An electron in a layer with an electric field and a Robin wall: local-energy bounds

In effective atomic units, H = −½ d²/dz² + z acts in the 1D continuum region 0 < z < 3, with ∂ψ/∂z = −0.25ψ at z = 0 and ψ = 0 at z = 3. The electric force is 1, towards the left wall. Bound E, the lowest level, from both sides.

Bounds, including intermediate ones, are rounded outwards (lower ones down, upper ones up). Gaps and shortfalls come from the printed numbers.

Since z ≥ 0, and the lowest level without it is at least 0.03964, E ≥ 0.03964.

Put z = 3x and write ψ = f(x). On 0 < x < 1,
  Hf = [−f″ + 54x f]/18.
The boundary conditions are f′(0) = −(3/4)f(0) and f(1) = 0. If f > 0 inside, E lies between the extremes of the local energy e = Hf/f (Barta). For e to stay finite, f needs f″(1) = 0.

For f = a₀ + a₁x + a₂x² + a₃x³ that means 3a₀ + 4a₁ = 0, a₀ + a₁ + a₂ + a₃ = 0 and a₂ + 3a₃ = 0, so f = 8 − 6x − 3x² + x³ = (1 − x)(8 + 2x − x²). Then e = (1 + 72x + 18x² − 9x³)/(24 + 6x − 3x²), which is least at x = 0 and greatest at x = 1, so 1/24 ≤ E ≤ 82/27.

Degree 4 allows:
  f = (1 − x)(4 + x − 11x² + 7x³) = 4 − 3x − 12x² + 18x³ − 7x⁴,
  f′ = −3 − 24x + 54x² − 28x³,
  f″ = −24 + 108x − 84x²,
  18·Hf = 24 + 108x − 78x² − 648x³ + 972x⁴ − 378x⁵,
  e = (4 + 22x + 9x² − 99x³ + 63x⁴)/(12 + 3x − 33x² + 21x³).
Expand both polynomials in x^j(1 − x)^(4 − j):
j | numerator | denominator | ratio
0 | 4 | 12 | 0.33
1 | 38 | 51 | 0.75
2 | 99 | 48 | 2.06
3 | 1 | 12 | 0.08
4 | −1 | 3 | −0.33
The denominators are positive, so f has no other zero and e is a weighted mean of the ratios. Rows 4 and 2, rounded outwards, prove −0.34 ≤ E ≤ 2.07. Subdivision sharpens that to −0.34 ≤ E ≤ 1.14, with e least at x = 1.

Degree 7 does better:
  f = (1 − x)(12 + 3x − 75x² + 118x³ − 70x⁴ + 11x⁵ + 3x⁶) = 12 − 9x − 78x² + 193x³ − 188x⁴ + 81x⁵ − 8x⁶ − 3x⁷,
  f′ = −9 − 156x + 579x² − 752x³ + 405x⁴ − 48x⁵ − 21x⁶,
  f″ = −156 + 1158x − 2256x² + 1620x³ − 240x⁴ − 126x⁵,
  18·Hf = 156 − 510x + 1770x² − 5832x³ + 10662x⁴ − 10026x⁵ + 4374x⁶ − 432x⁷ − 162x⁸,
  e = (26 − 59x + 236x² − 736x³ + 1041x⁴ − 630x⁵ + 99x⁶ + 27x⁷)/(36 + 9x − 225x² + 354x³ − 210x⁴ + 33x⁵ + 9x⁶).
Expand both polynomials in x^j(1 − x)^(7 − j):
j | numerator | denominator | ratio
0 | 26 | 36 | 0.722
1 | 123 | 261 | 0.471
2 | 428 | 585 | 0.732
3 | 469 | 624 | 0.752
4 | 187 | 396 | 0.472
5 | 98 | 168 | 0.583
6 | 26 | 42 | 0.619
7 | 4 | 6 | 0.667
Rows 1 and 3 prove 0.471 ≤ E ≤ 0.752. Subdivision sharpens that to 0.598 ≤ E ≤ 0.723, with e least near x = 0.76.

The next level is Δ ≈ 2.02 higher. Polynomials fitted to flatten e about a numerical solution's energy, checked exactly, give:
degree | lower | upper | gap/Δ | seconds
5 | 0.45 | 0.88 | 0.21 | 0.009
7 | 0.619 | 0.674 | 0.027 | 0.01
9 | 0.6382 | 0.6397 | 7.4e-4 | 0.01
11 | 0.63888 | 0.63907 | 9.4e-5 | 0.02
14 | 0.6389732 | 0.6389745 | 6.4e-7 | 0.03

At E ≈ 0.6390 the eigenfunction's series begins 1 − 0.75x − 5.75x² + 10.4x³ + 2.14x⁴ − 21.5x⁵, and f/12 begins 1 − 0.75x − 6.5x² + 16.1x³ − 15.7x⁴ + 6.75x⁵. The printed f of degree 7 has ⟨z⟩ ≈ 0.4833, against 0.4859 for the eigenfunction (both uncertified). Its bounds are 0.062 Δ apart, while its mean energy is only 3.4e-5 Δ above E (from unrounded values). The comparison bound falls short of the best upper bound by 0.30 Δ (potential's minimum).

The lowest level of H + gz is concave in g, with slope ⟨z⟩. Local-energy bounds put it above 0.643825 at g = 0.01, above 0.634108 at g = −0.01 and below 0.638974 at g = 0. The two chords give 0.4851 ≤ ⟨z⟩ ≤ 0.4866.